A Jastrow factor for the transverse-field Ising model on a tree of seven sites

Each site has a spin ½ with Pauli matrices X, Y, Z, and a string is a product of these. Enclose the lowest eigenvalue E₀ of
  (a) H = 3Z₁Z₂ + Z₂Z₃ + Z₃Z₄ + Z₃Z₅ + Z₅Z₆ + Z₆Z₇ − 2X₁ − X₂ − 3X₃ − X₄ − 2X₅ − 3X₆ − 2X₇
  (b) H = 3Z₁Z₂ + Z₂Z₃ + Z₃Z₄ + 3Z₃Z₅ + 2Z₅Z₆ + 3Z₆Z₇ − X₁ − 4X₂ − 4X₃ − 4X₄ − 2X₅ − 2X₆ − 4X₇

Bounds are rounded outwards (lower ones down, upper ones up). Percentages come from the rounded numbers as printed.

(a) Call a bond broken if its ZZ term is positive, and let ψ be the product of a factor x for each broken bond. No off-diagonal element of H is positive, so the least value of Hψ/ψ is a lower bound (Barta). Flipping a spin multiplies ψ by x for each of its bonds that breaks, and by 1/x for each that heals. Divide the size of each ZZ coupling into shares for its first and second site. Then Hψ/ψ is a sum over sites of a field term, the coefficient of X times those factors, and a bond term, the shares of the broken bonds minus those of the others. Each site can be minimized separately. Take
bond | x | shares of its two sites
1–2 | 2/5 | 7/4, 5/4
2–3 | 4/5 | 0, 1
3–4 | 4/5 | 3/4, 1/4
3–5 | 4/5 | 1/2, 1/2
5–6 | 4/5 | 1/4, 3/4
6–7 | 4/5 | 1/2, 1/2
Each line names a site's bonds, and gives its field term plus its bond term for every pattern, in binary order with 1 for broken (00, 01, 10, 11 for two bonds):
  site 1 (1–2), x = (2/5), shares (7/4): −4/5 − 7/4, −5 + 7/4; least −13/4
  site 2 (1–2, 2–3), x = (2/5, 4/5), shares (5/4, 0): −8/25 − 5/4, −1/2 − 5/4, −2 + 5/4, −25/8 + 5/4; least −15/8
  site 3 (2–3, 3–4, 3–5), x = (4/5, 4/5, 4/5), shares (1, 3/4, 1/2): −192/125 − 9/4, −12/5 − 5/4, −12/5 − 3/4, −15/4 + 1/4, −12/5 − 1/4, −15/4 + 3/4, −15/4 + 5/4, −375/64 + 9/4; least −1893/500
  site 4 (3–4), x = (4/5), shares (1/4): −4/5 − 1/4, −5/4 + 1/4; least −21/20
  site 5 (3–5, 5–6), x = (4/5, 4/5), shares (1/2, 1/4): −32/25 − 3/4, −2 − 1/4, −2 + 1/4, −25/8 + 3/4; least −19/8
  site 6 (5–6, 6–7), x = (4/5, 4/5), shares (3/4, 1/2): −48/25 − 5/4, −3 − 1/4, −3 + 1/4, −75/16 + 5/4; least −55/16
  site 7 (6–7), x = (4/5), shares (1/2): −8/5 − 1/2, −5/2 + 1/2; least −21/10
So E₀ ≥ −13/4 − 15/8 − 1893/500 − 21/20 − 19/8 − 55/16 − 21/10 = −17.8735.

For an upper bound, take these blocks side by side (unnormalized, with Z = 1 on ↑):
  2|↑↑⟩ + 5|↑↓⟩ + 5|↓↑⟩ + 2|↓↓⟩ on sites 1 and 2, with ⟨X₁⟩ = ⟨X₂⟩ = 20/29, ⟨Z₂⟩ = 0, ⟨Z₁Z₂⟩ = −21/29
  3|↑↑⟩ + 4|↑↓⟩ + 4|↓↑⟩ + 3|↓↓⟩ on sites 3 and 4, with ⟨X₃⟩ = ⟨X₄⟩ = 24/25, ⟨Z₃⟩ = 0, ⟨Z₃Z₄⟩ = −7/25
  4|↑↑↑⟩ + 5|↑↑↓⟩ + 6|↑↓↑⟩ + 5|↑↓↓⟩ + 5|↓↑↑⟩ + 6|↓↑↓⟩ + 5|↓↓↑⟩ + 4|↓↓↓⟩ on sites 5, 6 and 7, with ⟨X₅⟩ = ⟨X₇⟩ = 50/51, ⟨Z₅⟩ = 0, ⟨X₆⟩ = 49/51, ⟨Z₅Z₆⟩ = ⟨Z₆Z₇⟩ = −10/51
A term's mean is the product of its parts' means in the blocks. This gives ⟨H⟩ = 3·(−21/29) − 7/25 − 10/51 − 10/51 − 2·(20/29) − 20/29 − 3·(24/25) − 24/25 − 2·(50/51) − 3·(49/51) − 2·(50/51) ≤ −15.5574.

Hence −17.8735 ≤ E₀ ≤ −15.5574, a gap of 15% of the trial energy's depth below the spectrum's mean (at 0). Numerically (uncertified) E₀ ≈ −15.8324, so the lower bound has 88% of the slack.

(b) Take
bond | x | shares of its two sites
1–2 | 1/2 | 3/4, 9/4
2–3 | 7/8 | 3/4, 1/4
3–4 | 6/7 | 1/2, 1/2
3–5 | 2/3 | 9/4, 3/4
5–6 | 3/4 | 1, 1
6–7 | 3/5 | 3/4, 9/4
The site terms are
  site 1 (1–2), x = (1/2), shares (3/4): −1/2 − 3/4, −2 + 3/4; least −5/4
  site 2 (1–2, 2–3), x = (1/2, 7/8), shares (9/4, 3/4): −7/4 − 3, −16/7 − 3/2, −7 + 3/2, −64/7 + 3; least −43/7
  site 3 (2–3, 3–4, 3–5), x = (7/8, 6/7, 2/3), shares (1/4, 1/2, 9/4): −2 − 3, −9/2 + 3/2, −49/18 − 2, −49/8 + 5/2, −128/49 − 5/2, −288/49 + 2, −32/9 − 3/2, −8 + 3; least −501/98
  site 4 (3–4), x = (6/7), shares (1/2): −24/7 − 1/2, −14/3 + 1/2; least −25/6
  site 5 (3–5, 5–6), x = (2/3, 3/4), shares (3/4, 1): −1 − 7/4, −16/9 + 1/4, −9/4 − 1/4, −4 + 7/4; least −11/4
  site 6 (5–6, 6–7), x = (3/4, 3/5), shares (1, 3/4): −9/10 − 7/4, −5/2 − 1/4, −8/5 + 1/4, −40/9 + 7/4; least −11/4
  site 7 (6–7), x = (3/5), shares (9/4): −12/5 − 9/4, −20/3 + 9/4; least −93/20
So E₀ ≥ −5/4 − 43/7 − 501/98 − 25/6 − 11/4 − 11/4 − 93/20 ≥ −26.8218.

For an upper bound, start from the state with X₁ = X₂ = X₃ = X₄ = X₅ = X₆ = X₇ = 1. With c = cos θ and s = sin θ, U = exp(iθG/2) has U†PU = cP + i·sPG if P anticommutes with G. Apply U in turn for
  G = Z₁Y₂, c₁ = 15/17, s₁ = −8/17
  G = Z₆Y₇, c₂ = 15/17, s₂ = −8/17
  G = Z₃Y₅, c₃ = 15/17, s₃ = −8/17
  G = Y₅Z₆, c₄ = 12/13, s₄ = −5/13
Only products of the fixed strings have nonzero means in the starting state, so ⟨Z₁Z₂⟩ = s₁ = −8/17, ⟨Z₂Z₃⟩ = ⟨Z₃Z₄⟩ = 0, ⟨Z₃Z₅⟩ = s₃c₄ = −96/221, ⟨Z₅Z₆⟩ = c₃s₄ = −75/221, ⟨Z₆Z₇⟩ = s₂ = −8/17, ⟨X₁⟩ = ⟨X₂⟩ = c₁ = 15/17, ⟨X₃⟩ = c₃ = 15/17, ⟨X₄⟩ = 1, ⟨X₅⟩ = c₃c₄ = 180/221, ⟨X₆⟩ = c₂c₄ = 180/221, ⟨X₇⟩ = c₂ = 15/17. This gives ⟨H⟩ = 3·(−8/17) + 3·(−96/221) + 2·(−75/221) + 3·(−8/17) − 15/17 − 4·(15/17) − 4·(15/17) − 4 − 2·(180/221) − 2·(180/221) − 4·(15/17) = −5201/221 ≤ −23.5339.

Hence −26.8218 ≤ E₀ ≤ −23.5339, a gap of 14% of the trial energy's depth below the spectrum's mean (at 0). Numerically E₀ ≈ −23.9701, so the lower bound has 87% of the slack.